Moment hierarchy for a Kitaev–Γ-type model on the honeycomb lattice, K = (−1, −1), Γ = 0.5

Spins 1/2 with Pauli matrices σ = (X, Y, Z) sit on the infinite honeycomb lattice. Its 2D cell has four sites (A1 to A4), and A2(1,0) is A2 shifted by (1,0) cells. Each cell's six bonds form two symmetry classes:
class 1, K₁ = −1: x-bonds A1–A2(1,0), A3–A4(−1,0); y-bonds A1–A2, A3–A4 (making chains)
class 2, K₂ = −1: z-bonds A1–A4(0,−1), A2–A3 (making dimers)
H = Σ K σᵞᵢσᵞⱼ + Γ Σ (σᵅᵢσᵝⱼ + σᵝᵢσᵅⱼ) counts each bond once, with Γ = 0.5. Here γ is the bond's own axis, and α and β are the other two. Bound the ground-state energy per site, e.

Bounds and proved ranges are rounded outwards (lower ends down, upper ends up). Gaps and percentages come from the printed numbers.

Let k₁, k₂ be the means of ⟨σᵞσᵞ⟩ over each class and g₁, g₂ those of ⟨σᵅσᵝ + σᵝσᵅ⟩ over each class. Then e = −k₁ − 0.5 k₂ + 0.5 g₁ + 0.25 g₂. A symmetry that permutes the bonds' axes permutes X, Y and Z with them, by a rotation that includes time reversal if the permutation is odd. One bond is diagonal in Bell states, with levels 1, 1, −2, 0. Term by term, e ≥ −(3/2) × 2 = −3.0000.

Any state bounds e from above. These repeat a unit along the given cell vectors, perhaps with commuting or disjoint gates on top, so that interval arithmetic can evaluate them on the infinite lattice.
optimized unit | repeated by | e ≤
twelve unentangled spins | (3,0) (0,1) | −0.9392
twelve spins with 18 commuting gates exp(−iθSᶻSᶻ), one a bond, in local axes | (3,0) (0,1) | −1.3015
one 16-site cluster | (4,0) (0,1) | −1.2881
one 12-site cluster joined by three 4-site gates | (3,0) (0,1) | −1.3721

The matrix ⟨P†Q⟩ over any list of operators is positive semidefinite in every state. A ground state averaged over symmetries keeps its energy, so entries can be equated under translations and 8 point operations, and many vanish or coincide by spin symmetries and time reversal. Optimizing over the remaining entries, or moments, is a semidefinite program, whose dual certificate is verified in interval arithmetic. The list is centred on A1, with 1 included, and reach is the sum of an operator's sites' distances from the centre, in bonds. For example, with A1, A2(1,0), A2, A4(0,−1) as sites 0 to 3, the matrix's real part includes
P \ Q | X₀ | X₁ | Y₃ | iZ₀Y₂ | iZ₀Z₁
X₀ | 1 | k₁ | (1/2)g₂ | k₁ | (1/2)g₁
X₁ | k₁ | 1 | ⟨X₁Y₃⟩ | 0 | (1/2)g₁
Y₃ | (1/2)g₂ | ⟨X₁Y₃⟩ | 1 | 0 | 0
iZ₀Y₂ | k₁ | 0 | 0 | 1 | ⟨Z₁Y₂⟩
iZ₀Z₁ | (1/2)g₁ | (1/2)g₁ | 0 | ⟨Z₁Y₂⟩ | 1

rung | operators added (how many) | moments | e ≥ | relative gap to −1.3721 | uncertified k₁, k₂, g₁, g₂ | seconds
1 | X, Y, Z to reach 1 (12); H's own bond strings to reach 1 (9) | 25 | −1.7321 | 26% | 0.58, 0.58, −1.15, −1.15 | <0.1
2 | X, Y, Z to reach 2 (30); H's own bond strings to reach 3 (27) | 167 | −1.7063 | 24% | 0.58, 0.58, −1.12, −1.12 | <0.1
3 | other Pauli strings on bonds to reach 1 (18) | 275 | −1.6126 | 18% | 0.55, 0.55, −1.04, −1.05 | <0.1
4 | products of spins two steps apart to reach 2 (81) | 1072 | −1.5829 | 15% | 0.54, 0.54, −1.01, −1.04 | 0.5
5 | three-spin products to reach 2 (81) | 1072 | −1.5687 | 14% | 0.54, 0.53, −1.01, −1.03 | 1
6 | X, Y, Z to reach 3 (57); H's own bond strings to reach 5 (63); other Pauli strings on bonds to reach 3 (54); three-spin products to reach 3 (243) | 4594 | −1.4965 | 9.1% | 0.52, 0.51, −0.97, −0.97 | 23
Three-spin products live on connected triples.

Starting from rung 5's −1.5687, each group of operators is either dropped or extended by one shell, and the extensions' gains were used to choose rung 6:
operators | e ≥ if dropped | next reach (how many) | moments | e ≥ if extended
X, Y, Z | −1.5717 | 3 (57) | 1944 | −1.5399
H's own bond strings | −1.5716 | 5 (63) | 2023 | −1.5432
other Pauli strings on bonds | −1.5702 | 3 (54) | 2164 | −1.5354
products of spins two steps apart | −1.5981 | not run | – | –
three-spin products | −1.5829 | 3 (243) | 2164 | −1.5064
Dropping products of spins two steps apart costs most, 0.0294 or 15% of that rung's gap. Of the extensions that were run, that of three-spin products gains most, 0.0623 or 32% of that rung's gap. Adding other Pauli strings on bonds gained 0.0937 at first, but only 0.0015 of that is lost by dropping them now.

Rung 6 raises the −3.0000 found by hand to −1.4965, with a separate certificate that isn't printed. So −1.4965 ≤ e ≤ −1.3721, which is 0.4329 to 0.5573 below the unentangled state's −0.9392. Diagonalizing 16 sites with periods (3,−1) (1,1) gives an uncertified −1.3965. Minimizing and maximizing a mean under rung 5 and e ≤ −1.3721 bounds it too.
symmetry-averaged mean | rung 6, uncertified | best trial state | proved range
k₁ | 0.515 | 0.486 | 0.203 to 0.666
k₂ | 0.511 | 0.447 | −0.002 to 0.900
g₁ | −0.967 | −0.981 | not run
g₂ | −0.969 | −0.689 | −1.819 to 0.152

At other values of Γ, rung 5 and a state with commuting gates, its repeating unit and angles chosen afresh for each row, give these bounds, beside the rung's uncertified means:
Γ | e ≥ | e ≤ | relative gap | k₁ | k₂ | g₁ | g₂
−0.1 | −0.9842 | −0.8091 | 22% | 0.56 | 0.57 | 0.85 | 1.02
0.1 | −0.9831 | −0.8164 | 20% | 0.56 | 0.57 | −0.84 | −0.99
0.3 | −1.2677 | −1.0536 | 20% | 0.55 | 0.55 | −0.97 | −1.03
0.7 | −1.8756 | −1.5530 | 21% | 0.53 | 0.53 | −1.03 | −1.03
0.9 | −2.1855 | −1.8069 | 21% | 0.53 | 0.52 | −1.04 | −1.03
1.3 | −2.8103 | −2.3187 | 21% | 0.51 | 0.52 | −1.05 | −1.04